A few dressed operators in place of all of T1 and T2: two C–C σ bonds and two C–H σ bonds of cyclobutanone with its C4–H9 bond stretched to 1.45 Å

Cyclobutanone (C₄H₆O, SMILES O=C1CCC1, with its heavy atoms numbered from the left), with its C4–H9 bond stretched from 1.09 to 1.45 Å. Bond lengths in Å: C3–C4, C4–C5 1.54; C4–H8 1.09. We keep 8 electrons in 8 atom-centred combinations of RHF/6-31G* orbitals, and freeze the other 30. They are 1 = sp(C3→C4), 2 = sp(C4→C3), 3 = sp(C4→C5), 4 = sp(C5→C4), 5 = sp(C4→H8), 6 = s(H8), 7 = sp(C4→H9), 8 = s(H9).

H = Σ h_pq E_pq + ½ Σ (pq|rs)(E_pq E_rs − δ_qr E_ps), where E_pq = a_p†a_q + b_p†b_q, and a and b annihilate up and down electrons. Our bounds are for this finite model, defined by these rounded integrals, with h_pq = h_qp, (pq|rs) = (qp|rs) = (rs|pq) and all others zero. Repulsion integrals under 15 were replaced by their mean field. All energies are in millihartree.
h11 = −2802, h22 = −3754, h33 = −3754, h44 = −2802, h55 = −3800, h66 = −2752, h77 = −3706, h88 = −2503, h12 = −449, h13 = −81, h14 = −47, h15 = −36, h16 = −57, h17 = −19, h18 = −34, h23 = −100, h24 = −81, h25 = −41, h26 = −69, h27 = −11, h28 = −11, h34 = −449, h35 = −41, h36 = −69, h37 = −11, h38 = −11, h45 = −36, h46 = −57, h47 = −19, h48 = −34, h56 = −387, h57 = −22, h58 = −17, h67 = −54, h68 = −45, h78 = −159
(11|11) = 787, (11|22) = 487, (11|33) = 365, (11|44) = 273, (11|55) = 361, (11|66) = 255, (11|77) = 355, (11|88) = 228, (22|22) = 793, (22|33) = 632, (22|44) = 365, (22|55) = 643, (22|66) = 375, (22|77) = 617, (22|88) = 315, (33|33) = 793, (33|44) = 487, (33|55) = 643, (33|66) = 375, (33|77) = 617, (33|88) = 315, (44|44) = 787, (44|55) = 361, (44|66) = 255, (44|77) = 355, (44|88) = 228, (55|55) = 819, (55|66) = 503, (55|77) = 628, (55|88) = 318, (66|66) = 814, (66|77) = 371, (66|88) = 234, (77|77) = 732, (77|88) = 408, (88|88) = 728
(12|12) = 15, (23|23) = 61, (25|25) = 63, (27|27) = 60, (34|34) = 15, (35|35) = 63, (37|37) = 60, (56|56) = 15, (57|57) = 63
(11|12) = 19, (11|15) = −22, (11|17) = −23, (11|23) = 30, (11|25) = 20, (11|35) = −20, (11|37) = −18, (11|57) = −24, (22|12) = 21, (22|23) = 35, (22|25) = 27, (22|26) = 21, (22|27) = 19, (22|35) = −29, (22|36) = 18, (22|37) = −23, (22|56) = −21, (22|57) = −23, (22|67) = 17, (22|78) = −25, (33|23) = 35, (33|25) = −29, (33|26) = 18, (33|27) = −23, (33|34) = 21, (33|35) = 27, (33|36) = 21, (33|37) = 19, (33|56) = −21, (33|57) = −23, (33|67) = 17, (33|78) = −25, (44|23) = 30, (44|25) = −20, (44|27) = −18, (44|34) = 19, (44|35) = 20, (44|45) = −22, (44|47) = −23, (44|57) = −24, (55|15) = 18, (55|23) = −20, (55|25) = 23, (55|27) = −28, (55|35) = 23, (55|37) = −28, (55|45) = 18, (55|57) = 21, (55|78) = −27, (66|23) = −19, (66|25) = 20, (66|26) = −20, (66|27) = −22, (66|35) = 20, (66|36) = −20, (66|37) = −22, (66|56) = 24, (66|67) = −27, (77|17) = 15, (77|25) = −20, (77|26) = 18, (77|27) = 27, (77|35) = −20, (77|36) = 18, (77|37) = 27, (77|47) = 15, (77|56) = −19, (77|57) = 32, (77|67) = 19, (88|25) = −16, (88|27) = 20, (88|35) = −16, (88|37) = 20, (88|57) = 24
(23|57) = −34, (25|37) = −34, (27|35) = −34

Can we bound the energy E of the lowest singlet to within 0.7 with a few well-chosen sums of cubic operators? The variational 2-RDM (two-electron reduced density matrix) lower bound, or bootstrap, is a semidefinite program. Its unknowns are the one- and two-body moments (expectation values), and it minimizes ⟨H⟩ under conditions that the true state meets. The moments that it finds, the minimizer, need not be those of any state. They can be taken real, and averaged over spin rotations. We start with the sum rules ⟨N⟩ = 8, ⟨E_pq N⟩ = 8⟨E_pq⟩ and ⟨S²⟩ = 0, and with ⟨O†O⟩ ≥ 0 for every O that removes two electrons (the P condition), adds two (Q) or moves one (G). The three-index conditions T1 and T2 are large, so we impose them only on a few chosen operators, such as eigenvectors of their matrices at the current minimizer. Each can give a separate inequality, or a row of a small matrix, which covers their combinations too. At each step we try further conditions, shortlist them by their results, and from that list keep the cheapest that meets the target, or else the cheapest that gains at least nine tenths as much as the best.

For orbital 1, say, α1 = a1†a1, β1 = b1†b1, α1′ = 1 − α1, S1 is its spin, and s1 projects on single occupation. A configuration lists the number of electrons in each orbital. The upper bound comes from a trial state, here the lowest singlet eigenvector, at −17177.19. Its main configurations, with their weights rounded down, are 11111111 13.2%, 11112011 5.8%, 11201111 4.6%, 02111111 4.6%, 20111111 4.5%, 11021111 4.5%. Numbers are computed in floating point unless they are called proved. Proved bounds are rounded outwards. Unproved energies and gains can be off by 1 in their last digit, as we round them so that they add up. Working uses the printed numbers, an expectation value given without working uses the unrounded moments, and a 0 may be a small number rounded.

Step 1. P, Q and G give −17191.97, which leaves a gap of 14.78. We show a few of the moments, rounded, in units of 10⁻³. We mostly pick ones that differ a lot from the trial state's, or that a test below depends on.
moment | meaning | trial state | minimizer
s5 | sp(C4→H8) singly occupied | 580 | 598
s6 | s(H8) singly occupied | 581 | 599
S1·S2 | spin correlation of sp(C3→C4) and sp(C4→C3) | −437 | −451
S3·S4 | spin correlation of sp(C4→C5) and sp(C5→C4) | −437 | −451
S5·S6 | spin correlation of sp(C4→H8) and s(H8) | −433 | −449
E32E75 | electrons from sp(C4→C3) to sp(C4→C5) and from sp(C4→H8) to sp(C4→H9) | 5 | 34
E52E73 | electrons from sp(C4→C3) to sp(C4→H8) and from sp(C4→C5) to sp(C4→H9) | 5 | 36
Against the trial state, the minimizer changes the terms of H that move no electrons by −15.1. Among the others, it saves most on moving two electrons from sp(C4→C3) and sp(C4→C5) to sp(C4→H8) and sp(C4→H9) (−4.2), then two electrons from sp(C4→C3) and sp(C4→H8) to sp(C4→C5) and sp(C4→H9) (−4.0), then two electrons from sp(C4→C5) and sp(C4→H8) to sp(C4→C3) and sp(C4→H9) (−4.0).

Erdahl's T1 condition is ⟨O†O + OO†⟩ ≥ 0 for any sum O of products of three annihilators. The three-body terms cancel. T2 is like T1, but for products of a creator followed by two annihilators.
We count one eigenvector for each spin multiplet, and mark the quartets with a star. T1's lowest eigenvalues are −9.8, −9.7, −9.5, −9.4, −9.3, −9.1, −9.1, −8.9, −8.8, −8.7, −8.6, −8.2. T2's lowest eigenvalues are −15, −14, −14, −14, −14, −14, −14, −14, −13, −13, −13, −13.

To find the numbered tests, we scan thousands of simple three-index inequalities at the minimizer, and pick a few that it breaks, favouring short ones with a large estimated gain.

(1) This tests the amplitude for moving two electrons from sp(C4→C3) and sp(C4→C5) to sp(C4→H8) and sp(C4→H9) with the T1 operators u = a5a6b7, v = a2b3a6 and w = b2a3a6, writing (u,v) for ⟨u†v + vu†⟩.
(u,u) = ⟨α5α6β7 + α5′α6′β7′⟩ = ⟨1 − α5 − α6 − β7 + α5α6 + α5β7 + α6β7⟩ = 1000 − 552 − 448 − 504 + 0 + 268 + 236 = 0
(v,v) = ⟨α2β3α6 + α2′β3′α6′⟩ = ⟨1 − α2 − β3 − α6 + α2β3 + α2α6 + β3α6⟩ = 1000 − 501 − 501 − 448 + 243 + 225 + 231 = 249
(w,w) = ⟨β2α3α6 + β2′α3′α6′⟩ = ⟨1 − β2 − α3 − α6 + β2α3 + β2α6 + α3α6⟩ = 1000 − 501 − 501 − 448 + 243 + 231 + 225 = 249
(u,v) = ⟨−a5†b7†b3a2⟩ = −18
(u,w) = ⟨a5†b7†b2a3⟩ = 18
(v,w) = ⟨−a2†b3†b2a3⟩ = 5
For O = 20u + v − w, (O,O) = 400(0) + 249 + 249 + 40(−18) − 40(18) − 2(5) = −952, which is impossible. The trial state gives 807. Mixing in 952/1759 ≈ 54% of the trial state would repair it, so alone it can close at most that much of the gap.

T2′ extends T2 by letting each of its two squares add its own single annihilators, on any of the same orbitals, to O. Three sets in braces give the orbitals for each of O's three factors. Eigenvectors halfway to the trial state are taken at the mean of its moments and the minimizer's.
A condition's cost is its number of Lagrange multipliers: one for an equation or inequality, and r(r + 1)/2 for each spin block with r rows, which makes 6304 for P, Q and G. Its gain is the rise in the bound when we add it and solve again.
To search for good orbitals for a type of condition, we estimate the gains of many choices, solve with up to three of the most promising, and list the best. Other candidates may just take the orbitals of a numbered test. In all we solve with 12 conditions, and list 11.
condition | cost | gain
lowest T1 eigenvector | 1 | 1.43
lowest T2 eigenvector | 1 | 1.37
(1) alone | 1 | 0.55
10 lowest T1 eigenvectors as separate inequalities | 10 | 2.92
10 lowest T2 eigenvectors as separate inequalities | 10 | 2.57
10 lowest T1 eigenvectors as one matrix | 55 | 3.04
10 lowest T1 eigenvectors halfway to the trial state as one matrix | 55 | 5.57
10 lowest T2 eigenvectors as one matrix | 55 | 2.87
20 lowest T2 eigenvectors as one matrix | 210 | 3.03
T1 on {2,7}{5,7}{4,6,8} | 276 | 2.19
T2′ on the commutators [H, a_p] | 300 | 0.00
We keep the 10 lowest T1 eigenvectors halfway to the trial state as one matrix, and the gap falls to 9.21.

Step 2. The unit is now 10⁻⁴.
moment | meaning | trial state | minimizer
S1·S2 | spin correlation of sp(C3→C4) and sp(C4→C3) | −4365 | −4449
S1·S3 | spin correlation of sp(C3→C4) and sp(C4→C5) | −128 | −94
S2·S4 | spin correlation of sp(C4→C3) and sp(C5→C4) | −128 | −94
E72E35 | electrons from sp(C4→C3) to sp(C4→H9) and from sp(C4→H8) to sp(C4→C5) | 48 | 128
E73E25 | electrons from sp(C4→C5) to sp(C4→H9) and from sp(C4→H8) to sp(C4→C3) | 48 | 128

T1's lowest eigenvalues are −34, −30, −30, −28, −27, −27, −26, −25, −25, −23, −22, −21. T2's lowest eigenvalues are −49, −46, −45, −44, −43, −43, −41, −40, −39, −39, −38, −37. The lowest eigenvector of T2 begins 0.22 a5†b7a7 + 0.19 b8†b8b7 − 0.16 a7†a7b5 + 0.12 a7†b8a8 − 0.12 a6†a8b7. These terms carry 14% of its weight, and on their own give ⟨O†O + OO†⟩ = 446, so the small terms are what makes it negative.

We solve with 10 conditions, and list 9.
condition | cost | gain
lowest T1 eigenvector | 1 | 0.40
10 lowest T1 eigenvectors as separate inequalities | 10 | 0.82
10 lowest T2 eigenvectors as separate inequalities | 10 | 1.07
10 lowest T1 eigenvectors as one matrix | 55 | 1.03
10 lowest T2 eigenvectors as one matrix | 55 | 1.18
10 lowest T2 eigenvectors halfway to the trial state as one matrix | 55 | 2.11
10 lowest T1 eigenvectors in one matrix with those kept | 210 | 1.30
20 lowest T2 eigenvectors as one matrix | 210 | 1.64
T2 on {5,6,8}†{5}{6,7,8} | 216 | 0.07
We keep the 10 lowest T2 eigenvectors halfway to the trial state as one matrix, and the gap falls to 7.10.

Step 3. The unit is now 10⁻⁵.
moment | meaning | trial state | minimizer
S1·S2 | spin correlation of sp(C3→C4) and sp(C4→C3) | −43655 | −44176
S6·S7 | spin correlation of s(H8) and sp(C4→H9) | −1704 | −1962
S6·S8 | spin correlation of s(H8) and s(H9) | 1581 | 1822
E31E42 | electrons from sp(C3→C4) to sp(C4→C5) and from sp(C4→C3) to sp(C5→C4) | 853 | 1729
E52E73 | electrons from sp(C4→C3) to sp(C4→H8) and from sp(C4→C5) to sp(C4→H9) | 483 | 926

T1's lowest eigenvalues are −323, −315, −282, −267, −267, −262, −231, −218, −213, −207, −198, −189. T2's lowest eigenvalues are −469, −442, −427, −420, −412, −401, −394, −382, −378, −372, −363, −358. The lowest eigenvector of T2 begins 0.36 b8†b8b7 + 0.24 a7†b8a8 + 0.22 a8†b7a7 + 0.22 a8†b8a7 − 0.15 a5†b7a7. These terms carry 31% of its weight, and on their own give ⟨O†O + OO†⟩ = 18088.

(2) This tests the amplitude for moving two electrons from sp(C3→C4) and sp(C4→C3) to sp(C4→C5) and sp(C5→C4) with the T1 operators u = a1a2a8, v = a3a4a8 and w = a5a6a8.
(u,u) = ⟨α1α2α8 + α1′α2′α8′⟩ = ⟨1 − α1 − α2 − α8 + α1α2 + α1α8 + α2α8⟩ = 4
(v,v) = ⟨α3α4α8 + α3′α4′α8′⟩ = ⟨1 − α3 − α4 − α8 + α3α4 + α3α8 + α4α8⟩ = 5
(w,w) = ⟨α5α6α8 + α5′α6′α8′⟩ = ⟨1 − α5 − α6 − α8 + α5α6 + α5α8 + α6α8⟩ = 38
(u,v) = ⟨a3†a4†a2a1⟩ = 35
(u,w) = ⟨a5†a6†a2a1⟩ = 8
(v,w) = ⟨a5†a6†a4a3⟩ = −8
For O = 3u − 3v − w, (O,O) = 9(4) + 9(5) + 38 − 18(35) − 6(8) + 6(−8) = −607, which is impossible. The trial state gives 474.

We solve with 12 conditions, and list 11.
condition | cost | gain
(2) with any coefficients | 6 | 0.05
10 lowest T1 eigenvectors as separate inequalities | 10 | 0.68
10 lowest T2 eigenvectors as separate inequalities | 10 | 0.77
10 lowest T1 eigenvectors as one matrix | 55 | 0.83
10 lowest T1 eigenvectors halfway to the trial state as one matrix | 55 | 1.03
10 lowest T2 eigenvectors as one matrix | 55 | 0.87
10 lowest T2 eigenvectors halfway to the trial state as one matrix | 55 | 1.28
T2 on {2,7}†{1,8}{2,7} | 172 | 0.06
10 lowest T1 eigenvectors in one matrix with those kept | 210 | 1.10
10 lowest T2 eigenvectors in one matrix with those kept | 210 | 1.18
T2′ on the commutators [H, a_p] | 300 | 0.00
We keep the 10 lowest T2 eigenvectors halfway to the trial state as one matrix, and the gap falls to 5.82.

Step 4.
moment | meaning | trial state | minimizer
S5·S7 | spin correlation of sp(C4→H8) and sp(C4→H9) | 1600 | 1888
S5·S8 | spin correlation of sp(C4→H8) and s(H9) | −1705 | −2010
E31E42 | electrons from sp(C3→C4) to sp(C4→C5) and from sp(C4→C3) to sp(C5→C4) | 853 | 1244
E63E54 | electrons from sp(C4→C5) to s(H8) and from sp(C5→C4) to sp(C4→H8) | 763 | 1127
E73E25 | electrons from sp(C4→C5) to sp(C4→H9) and from sp(C4→H8) to sp(C4→C3) | 480 | 1319
Against the trial state, the minimizer changes the terms of H that move no electrons by −6.9. Among the others, it saves most on moving two electrons from sp(C4→C5) and sp(C4→H8) to sp(C4→C3) and sp(C4→H9) (−1.0), then two electrons from sp(C4→C3) and sp(C4→H8) to sp(C4→C5) and sp(C4→H9) (−1.0), then two electrons from sp(C4→C3) and sp(C4→C5) to sp(C4→H8) and sp(C4→H9) (−0.4).

T1's lowest eigenvalues are −248, −237, −224, −210, −205, −186, −182, −172, −166, −166, −150, −147. T2's lowest eigenvalues are −324, −309, −306, −295, −291, −286, −281, −277, −273, −269, −268, −259. The lowest eigenvector of T2 begins 0.17 a8†b1a1 + 0.17 a8†b4a4 + 0.17 b8†b2b1 − 0.17 b8†b4b3 + 0.13 b7†b6b5. These terms carry 13% of its weight, and on their own give ⟨O†O + OO†⟩ = 1229.

(3) This tests the amplitude for moving two electrons from sp(C3→C4) and sp(C4→C3) to sp(C4→C5) and sp(C5→C4) with the T1 operators u = a1a2a7, v = a3a4a7 and w = a5a6a7.
(u,u) = ⟨α1α2α7 + α1′α2′α7′⟩ = ⟨1 − α1 − α2 − α7 + α1α2 + α1α7 + α2α7⟩ = 25
(v,v) = ⟨α3α4α7 + α3′α4′α7′⟩ = ⟨1 − α3 − α4 − α7 + α3α4 + α3α7 + α4α7⟩ = 25
(w,w) = ⟨α5α6α7 + α5′α6′α7′⟩ = ⟨1 − α5 − α6 − α7 + α5α6 + α5α7 + α6α7⟩ = 37
(u,v) = ⟨a3†a4†a2a1⟩ = 40
(u,w) = ⟨a5†a6†a2a1⟩ = 23
(v,w) = ⟨a5†a6†a4a3⟩ = −23
For O = u − v − w, (O,O) = 25 + 25 + 37 − 2(40) − 2(23) + 2(−23) = −85, which is impossible. The trial state gives 55. So alone it can close at most 85/140 ≈ 61% of the gap.

We solve with 11 conditions, and list 10.
condition | cost | gain
lowest T1 eigenvector | 1 | 0.14
lowest T2 eigenvector | 1 | 0.39
(3) alone | 1 | 0.04
10 lowest T1 eigenvectors as separate inequalities | 10 | 0.36
10 lowest T2 eigenvectors as separate inequalities | 10 | 0.54
10 lowest T1 eigenvectors as one matrix | 55 | 0.45
10 lowest T2 eigenvectors as one matrix | 55 | 0.62
T1 on {1,2}{1,6}{1,2,5} | 101 | 0.00
10 lowest T1 eigenvectors in one matrix with those kept | 210 | 0.57
10 lowest T2 eigenvectors in one matrix with those kept | 465 | 1.20
We keep the 10 lowest T2 eigenvectors in one matrix with those kept, and the gap falls to 4.62.

Step 5. The unit is now 10⁻⁴.
moment | meaning | trial state | minimizer
S1·S7 | spin correlation of sp(C3→C4) and sp(C4→H9) | −168 | −198
S3·S8 | spin correlation of sp(C4→C5) and s(H9) | −167 | −195
S4·S7 | spin correlation of sp(C5→C4) and sp(C4→H9) | −168 | −197
E23E75 | electrons from sp(C4→C5) to sp(C4→C3) and from sp(C4→H8) to sp(C4→H9) | 50 | 107
E32E75 | electrons from sp(C4→C3) to sp(C4→C5) and from sp(C4→H8) to sp(C4→H9) | 50 | 111

T1's lowest eigenvalues are −16, −15, −14, −13, −12, −11, −11, −11, −9.9, −9.2, −9.0, −8.9. T2's lowest eigenvalues are −21, −21, −21, −20, −19, −19, −18, −18, −17, −17, −16, −16. The lowest eigenvector of T2 begins 0.30 b6†b2b1 − 0.29 b6†b4b3 + 0.20 a6†b2a1 − 0.19 a6†a4b3 − 0.15 b6†b8b7. These terms carry 27% of its weight, and on their own give ⟨O†O + OO†⟩ = 200.

We solve with 10 conditions, and list 9.
condition | cost | gain
10 lowest T1 eigenvectors as separate inequalities | 10 | 0.40
10 lowest T2 eigenvectors as separate inequalities | 10 | 0.44
20 lowest T1 eigenvectors as separate inequalities | 20 | 0.46
10 lowest T1 eigenvectors as one matrix | 55 | 0.47
10 lowest T2 eigenvectors as one matrix | 55 | 0.50
10 lowest T2 eigenvectors halfway to the trial state as one matrix | 55 | 0.67
10 lowest T1 eigenvectors in one matrix with those kept | 210 | 0.57
T1 on {5,6}{1,5,6}{1,2,6,7} | 328 | 0.02
10 lowest T2 eigenvectors in one matrix with those kept | 820 | 0.85
We keep the 10 lowest T2 eigenvectors in one matrix with those kept, and the gap falls to 3.77.

Step 6.
moment | meaning | trial state | minimizer
S2·S8 | spin correlation of sp(C4→C3) and s(H9) | −167 | −200
S3·S8 | spin correlation of sp(C4→C5) and s(H9) | −167 | −200
S4·S7 | spin correlation of sp(C5→C4) and sp(C4→H9) | −168 | −196
E23E75 | electrons from sp(C4→C5) to sp(C4→C3) and from sp(C4→H8) to sp(C4→H9) | 50 | 114
E52E73 | electrons from sp(C4→C3) to sp(C4→H8) and from sp(C4→C5) to sp(C4→H9) | 48 | 106

T1's lowest eigenvalues are −13, −12, −11, −10, −9.0, −8.8, −8.4, −7.6, −6.9, −6.4, −5.8, −5.6*. T2's lowest eigenvalues are −17, −15, −15, −14, −14, −14, −13, −12, −12, −12, −12, −12. The lowest eigenvector of T2 begins 0.30 b7†b6b5 + 0.19 a7†b6a5 − 0.18 b7†b2b1 + 0.18 b7†b4b3 − 0.15 b8†b6b5. These terms carry 21% of its weight, and on their own give ⟨O†O + OO†⟩ = 92.

We solve with 10 conditions, and list 9.
condition | cost | gain
lowest T2 eigenvector | 1 | 0.20
10 lowest T1 eigenvectors as separate inequalities | 10 | 0.31
10 lowest T2 eigenvectors as separate inequalities | 10 | 0.33
10 lowest T1 eigenvectors as one matrix | 55 | 0.37
10 lowest T2 eigenvectors as one matrix | 55 | 0.38
20 lowest T1 eigenvectors as one matrix | 159 | 0.49
T1 on {5,7}{5,6,8}{6,7,8} | 181 | 0.02
10 lowest T1 eigenvectors in one matrix with those kept | 210 | 0.39
10 lowest T2 eigenvectors in one matrix with those kept | 1275 | 0.72
We keep the 10 lowest T2 eigenvectors in one matrix with those kept, and the gap falls to 3.05.

We stop here, at our limit of six steps.

These six additions cost 2725, and fall short of the target. Leaving out each addition in turn would lose 0.00, 0.00, 0.00, 0.00, 0.00 and 0.72. For comparison, P, Q and G would leave 3.48 with all of T1 at a cost of 15792, or 0.21 with all of T2′ at a cost of 164856.

For the conditions that we kept, the Lagrange multipliers write H as a constant plus terms with nonnegative expectation values (a sum-of-squares certificate, too long to print). Rounding them and the trial state, checking in exact arithmetic and rounding the result outwards proves −17180.24 ≤ E ≤ −17177.18.
Evaluating the certificate in the trial state shows where the remaining gap is, rounded so as to add up: 0.10 in P, 0.28 in Q, 0.88 in G, 0.18 in step 5's addition and 1.61 in step 6's addition. The other conditions have under 0.01 each.